Tsirelson's bound for a Bell operator with 4 + 4 observables

Hermitian operators Aᵢ on one system and Bⱼ on another all square to 1. Let E₀ be the least mean of H over all such operators and all states. Does the bound for numbers ±1 still hold?
  (a) H = A₁(B₁ + B₂ + B₃) + A₂(B₁ − B₃ + B₄) + A₃(B₂ + B₃) + A₄(B₂ − B₄)
  (b) H = A₁(B₁ + B₂ + 2B₃) + A₂(B₁ − 3B₃ − 2B₄) + A₃(3B₂ − B₃) + A₄(3B₂ + B₄)
  (c) H = A₁(2B₁ + 2B₂ + B₃) + A₂(B₁ + B₃ + 2B₄) + A₃(B₂ − B₃) + A₄(2B₂ − 2B₄)
  (d) H = A₁(3B₁ + 3B₂ + 2B₃) + A₂(B₁ − B₃ + 2B₄) + A₃(B₂ − 3B₃) + A₄(2B₂ + B₄)

Bounds are rounded outwards (lower ones down, upper ones up). Percentages come from the rounded numbers as printed.

(a) Write H = Σ AᵢCᵢ. With numbers ±1, the best A's give −Σ|Cᵢ|, and B₁ = 1 loses nothing. The signs of the B's give Σ|Cᵢ| = 6 for ++++, 8 for +++−, 4 for ++−+, 4 for ++−−, 4 for +−++, 2 for +−+−, 8 for +−−+, 4 for +−−−. So classically H ≥ −8.

For operators, with braces for anticommutators,
  C₁² = 3 + {B₁, B₂} + {B₁, B₃} + {B₂, B₃}
  C₂² = 3 − {B₁, B₃} + {B₁, B₄} − {B₃, B₄}
  C₃² = 2 + {B₂, B₃}
  C₄² = 2 − {B₂, B₄}
Weights are chosen roughly in proportion to 1/√⟨Cᵢ²⟩ at a numerical minimum of ⟨H⟩. The anticommutators cancel or fit into squares: W = 5C₁² + 5C₂² + 6C₃² + 6C₄² = 54 + 5{B₁, B₂} + 5{B₁, B₄} + 11{B₂, B₃} − 6{B₂, B₄} − 5{B₃, B₄} = 101 − [(1/3)(3B₁ − 5B₂ − 5B₄)² + (1/24)(−7B₂ + 15B₃ + 8B₄)² + (53/8)(B₂ − B₃)²] ≤ 101. As ⟨AᵢCᵢ⟩² ≤ ⟨Cᵢ²⟩, Cauchy–Schwarz gives ⟨H⟩² ≤ (1/5 + 1/5 + 1/6 + 1/6)·101 = 1111/15, and E₀ ≥ −8.6062.

In a singlet, spin components along unit vectors a and b have the mean product −a·b, so an Aᵢ along Cᵢ gives minus its length. With Pauli matrices Z and X, take B₁ = Z, B₂ = X, B₃ = X, B₄ = (3/5)Z − (4/5)X. Then
  C₁ = Z + 2X, of length √5
  C₂ = (8/5)Z − (9/5)X, of length √145/5
  C₃ = 2X, of length 2
  C₄ = −(3/5)Z + (9/5)X, of length 3√10/5
and ⟨H⟩ ≤ −8.5417, which breaks the classical bound.

Hence −8.6062 ≤ E₀ ≤ −8.5417, a gap of 12% of the trial state's violation of the classical bound (8.5417 − 8 = 0.5417).

(b) The signs of the B's give Σ|Cᵢ| = 14 for ++++, 8 for +++−, 10 for ++−+, 12 for ++−−, 12 for +−++, 10 for +−+−, 8 for +−−+, 14 for +−−−. So classically H ≥ −14.

For operators,
  C₁² = 6 + {B₁, B₂} + 2{B₁, B₃} + 2{B₂, B₃}
  C₂² = 14 − 3{B₁, B₃} − 2{B₁, B₄} + 6{B₃, B₄}
  C₃² = 10 − 3{B₂, B₃}
  C₄² = 10 + 3{B₂, B₄}
Then W = 4C₁² + 2C₂² + 4C₃² + 3C₄² = 122 + 4{B₁, B₂} + 2{B₁, B₃} − 4{B₁, B₄} − 4{B₂, B₃} + 9{B₂, B₄} + 12{B₃, B₄} = 160 − [2(B₁ − 2B₂ − B₃ + 2B₄)² + (B₂ − B₄)² + 8(B₃ − B₄)²] ≤ 160. So ⟨H⟩² ≤ (1/4 + 1/2 + 1/4 + 1/3)·160 = 640/3, and E₀ ≥ −8√30/3 ≥ −14.6060.

Take B₁ = Z, B₂ = (1/2)Z + (√3/2)X, B₃ = −(1/2)Z + (√3/2)X, B₄ = −(1/2)Z + (√3/2)X. Then
  C₁ = (1/2)Z + (3√3/2)X, of length √7
  C₂ = (7/2)Z − (5√3/2)X, of length √31
  C₃ = 2Z + √3 X, of length √7
  C₄ = Z + 2√3 X, of length √13
and ⟨H⟩ = −2√7 − √13 − √31 ≤ −14.4648, which breaks the classical bound.

Hence −14.6060 ≤ E₀ ≤ −14.4648, a gap of 30% of the trial state's violation of the classical bound (14.4648 − 14 = 0.4648).

(c) The signs of the B's give Σ|Cᵢ| = 9 for ++++, 9 for +++−, 7 for ++−+, 11 for ++−−, 11 for +−++, 3 for +−+−, 7 for +−−+, 3 for +−−−. So classically H ≥ −11.

For operators,
  C₁² = 9 + 4{B₁, B₂} + 2{B₁, B₃} + 2{B₂, B₃}
  C₂² = 6 + {B₁, B₃} + 2{B₁, B₄} + 2{B₃, B₄}
  C₃² = 2 − {B₂, B₃}
  C₄² = 8 − 4{B₂, B₄}
Then W = C₁² + C₂² + 2C₃² + C₄² = 27 + 4{B₁, B₂} + 3{B₁, B₃} + 2{B₁, B₄} − 4{B₂, B₄} + 2{B₃, B₄} = 46 − [(1/5)(−4B₁ + 5B₂ + 4B₄)² + (1/5)(3B₁ − 5B₃ + 2B₄)²] ≤ 46. So ⟨H⟩² ≤ (1 + 1 + 1/2 + 1)·46 = 161, and E₀ ≥ −√161 ≥ −12.6886.

Take B₁ = Z, B₂ = (5/13)Z + (12/13)X, B₃ = (4/5)Z − (3/5)X, B₄ = (5/13)Z − (12/13)X. Then
  C₁ = (232/65)Z + (81/65)X, of length √60385/65
  C₂ = (167/65)Z − (159/65)X, of length √53170/65
  C₃ = −(27/65)Z + (99/65)X, of length 9√130/65
  C₄ = (48/13)X, of length 48/13
and ⟨H⟩ ≤ −12.5990, which breaks the classical bound.

Hence −12.6886 ≤ E₀ ≤ −12.5990, a gap of 5.6% of the trial state's violation of the classical bound (12.599 − 11 = 1.599).

(d) The signs of the B's give Σ|Cᵢ| = 15 for ++++, 13 for +++−, 15 for ++−+, 9 for ++−−, 9 for +−++, 11 for +−+−, 9 for +−−+, 7 for +−−−. So classically H ≥ −15.

For operators,
  C₁² = 22 + 9{B₁, B₂} + 6{B₁, B₃} + 6{B₂, B₃}
  C₂² = 6 − {B₁, B₃} + 2{B₁, B₄} − 2{B₃, B₄}
  C₃² = 10 − 3{B₂, B₃}
  C₄² = 5 + 2{B₂, B₄}
Then W = C₁² + 2C₂² + 2C₃² + 2C₄² = 64 + 9{B₁, B₂} + 4{B₁, B₃} + 4{B₁, B₄} + 4{B₂, B₄} − 4{B₃, B₄} = 101 − [(1/3)(−4B₁ + 3B₃ + 4B₄)² + (2/3)(B₁ − 3B₂ + 2B₄)² + 7(B₁ − B₂)²] ≤ 101. So ⟨H⟩² ≤ (1 + 1/2 + 1/2 + 1/2)·101 = 505/2, and E₀ ≥ −√1010/2 ≥ −15.8903.

Take B₁ = Z, B₂ = Z, B₃ = X, B₄ = (4/5)Z − (3/5)X. Then
  C₁ = 6Z + 2X, of length 2√10
  C₂ = (13/5)Z − (11/5)X, of length √290/5
  C₃ = Z − 3X, of length √10
  C₄ = (14/5)Z − (3/5)X, of length √205/5
and ⟨H⟩ ≤ −15.7562, which breaks the classical bound.

Hence −15.8903 ≤ E₀ ≤ −15.7562, a gap of 18% of the trial state's violation of the classical bound (15.7562 − 15 = 0.7562).